Moment hierarchy for a compass–Heisenberg-type model on a four-coordinated tetragonal net, K = (−1, −1), J = −0.2

Spins 1/2 with Pauli matrices σ = (X, Y, Z) sit on an infinite four-coordinated tetragonal net. Its 3D cell has eight sites (A1 to A8), and A4(−1,0,−1) is A4 shifted by (−1,0,−1) cells. Each cell's 16 bonds form two symmetry classes:
class 1, K₁ = −1: x-bonds A1–A4(−1,0,−1), A1–A8, A2–A3, A2–A7(0,1,−1), A3–A6(0,1,1), A4–A5, A5–A8(1,0,−1), A6–A7 (making chains)
class 2, K₂ = −1: y-bonds A1–A2, A3–A4, A5–A6, A7–A8; z-bonds A1–A2(0,−1,0), A3–A4(−1,0,0), A5–A6(0,1,0), A7–A8(1,0,0) (making chains)
H = Σ K σᵞᵢσᵞⱼ + J Σ σᵢ·σⱼ counts each bond once, with J = −0.2. Here γ is the bond's own axis. Bound the ground-state energy per site, e.

Bounds and proved ranges are rounded outwards (lower ends down, upper ends up). Gaps and percentages come from the printed numbers.

Let k₁, k₂ be the means of ⟨σᵞσᵞ⟩ over each class and c₁, c₂ those of ⟨σ·σ⟩ over each class. Then e = −k₁ − k₂ − 0.2 c₁ − 0.2 c₂. A symmetry that permutes the bonds' axes permutes X, Y and Z with them, by a rotation that includes time reversal if the permutation is odd. One bond is diagonal in Bell states, with levels 1.6, 0.8, −1.2, −1.2. Term by term, e ≥ −2 × 1.2 = −2.4000.

Any state bounds e from above. These repeat a unit along the given cell vectors, perhaps with commuting or disjoint gates on top, so that interval arithmetic can evaluate them on the infinite lattice.
optimized unit | repeated by | e ≤
eight unentangled spins | (1,0,0) (0,1,0) (0,0,1) | −1.4 + 10⁻⁶
eight spins with 16 commuting gates exp(−iθSᶻSᶻ), one a bond, in local axes | (1,0,0) (0,1,0) (0,0,1) | −1.4942
one 16-site cluster | (1,0,1) (1,0,−1) (0,1,1) | −1.4600
one 16-site and one 8-site cluster joined by six 4-site gates | (1,0,0) (0,1,0) (0,0,3) | −1.4955

The matrix ⟨P†Q⟩ over any list of operators is positive semidefinite in every state. A ground state averaged over symmetries keeps its energy, so entries can be equated under translations and 16 point operations, and many vanish or coincide by spin symmetries and time reversal. Optimizing over the remaining entries, or moments, is a semidefinite program, whose dual certificate is verified in interval arithmetic. The list is centred on A1, with 1 included, and reach is the sum of an operator's sites' distances from the centre, in bonds. For example, with A1, A8, A2, A2(0,−1,0) as sites 0 to 3, the matrix's real part includes
P \ Q | X₀ | X₁ | X₂ | iZ₀Y₂ | iZ₀Y₃
X₀ | 1 | k₁ | ⟨X₀X₂⟩ | k₂ | ⟨Y₀Y₃⟩
X₁ | k₁ | 1 | ⟨X₁X₂⟩ | 0 | 0
X₂ | ⟨X₀X₂⟩ | ⟨X₁X₂⟩ | 1 | −⟨Y₀Y₃⟩ | 0
iZ₀Y₂ | k₂ | 0 | −⟨Y₀Y₃⟩ | 1 | ⟨Y₂Y₃⟩
iZ₀Y₃ | ⟨Y₀Y₃⟩ | 0 | 0 | ⟨Y₂Y₃⟩ | 1

rung | operators added (how many) | moments | e ≥ | relative gap to −1.4955 | uncertified k₁, k₂, c₁, c₂ | seconds
1 | X, Y, Z to reach 1 (15); H's own bond strings to reach 1 (12) | 15 | −1.5966 | 6.8% | 0.85, 0.37, 0.94, 0.95 | <0.1
2 | X, Y, Z to reach 2 (51) | 114 | −1.5966 | 6.8% | 0.85, 0.37, 0.94, 0.95 | <0.1
3 | other Pauli strings on bonds to reach 1 (24) | 114 | −1.5368 | 2.8% | 0.89, 0.27, 0.93, 0.93 | <0.1
4 | products of spins two steps apart to reach 2 (162) | 757 | −1.5244 | 1.9% | 0.90, 0.26, 0.92, 0.93 | 0.3
5 | three-spin products to reach 2 (162) | 757 | −1.5128 | 1.2% | 0.89, 0.25, 0.92, 0.93 | 0.3
6 | H's own bond strings to reach 3 (48); other Pauli strings on bonds to reach 3 (96); three-spin products to reach 3 (486) | 2851 | −1.5019 | 0.43% | 0.91, 0.21, 0.93, 0.95 | 8
Three-spin products live on connected triples.

Starting from rung 5's −1.5128, each group of operators is either dropped or extended by one shell, and the extensions' gains were used to choose rung 6:
operators | e ≥ if dropped | next reach (how many) | moments | e ≥ if extended
X, Y, Z | −1.5128 | not run | – | –
H's own bond strings | −1.5128 | 3 (48) | 1657 | −1.5098
other Pauli strings on bonds | −1.5128 | 3 (96) | 1951 | −1.5066
products of spins two steps apart | −1.5285 | not run | – | –
three-spin products | −1.5244 | 3 (486) | 2851 | −1.5019
Dropping products of spins two steps apart costs most, 0.0157 or 91% of that rung's gap. Of the extensions that were run, that of three-spin products gains most, 0.0109 or 63% of that rung's gap. Adding other Pauli strings on bonds gained 0.0598 at first, but none of that is lost by dropping them now.

Rung 6 raises the −2.4000 found by hand to −1.5019, with a separate certificate that isn't printed. So −1.5019 ≤ e ≤ −1.4955, which is 0.0955 to 0.1019 below the unentangled state's −1.4. Diagonalizing 16 sites with periods (1,0,1) (1,0,−1) (0,1,1) gives an uncertified −1.4985. Minimizing and maximizing a mean under rung 5 and e ≤ −1.4955 bounds it too.
symmetry-averaged mean | rung 6, uncertified | best trial state | proved range
k₁ | 0.913 | 0.928 | 0.794 to 0.962
k₂ | 0.212 | 0.189 | 0.145 to 0.356
c₁ | 0.931 | 0.930 | not run
c₂ | 0.950 | 0.963 | 0.783 to 0.980

At other values of J, rung 5 and a state with commuting gates, its repeating unit and angles chosen afresh for each row, give these bounds, beside the rung's uncertified means:
J | e ≥ | e ≤ | relative gap | k₁ | k₂ | c₁ | c₂
−0.8 | −2.6661 | −2.6563 | 0.37% | 0.96 | 0.14 | 0.98 | 0.98
−0.6 | −2.2761 | −2.2651 | 0.49% | 0.95 | 0.16 | 0.97 | 0.97
−0.4 | −1.8902 | −1.8770 | 0.70% | 0.93 | 0.19 | 0.95 | 0.96
0 | −1.1659 | −1.1211 | 4.0% | 0.81 | 0.35 | 0.81 | 0.35
0.2 | −1.0579 | −1.0492 | 0.83% | 0.92 | 0.21 | 0.90 | −0.53
0.6 | −1.1225 | −1.1093 | 1.2% | −0.15 | 0.45 | −1.30 | −0.09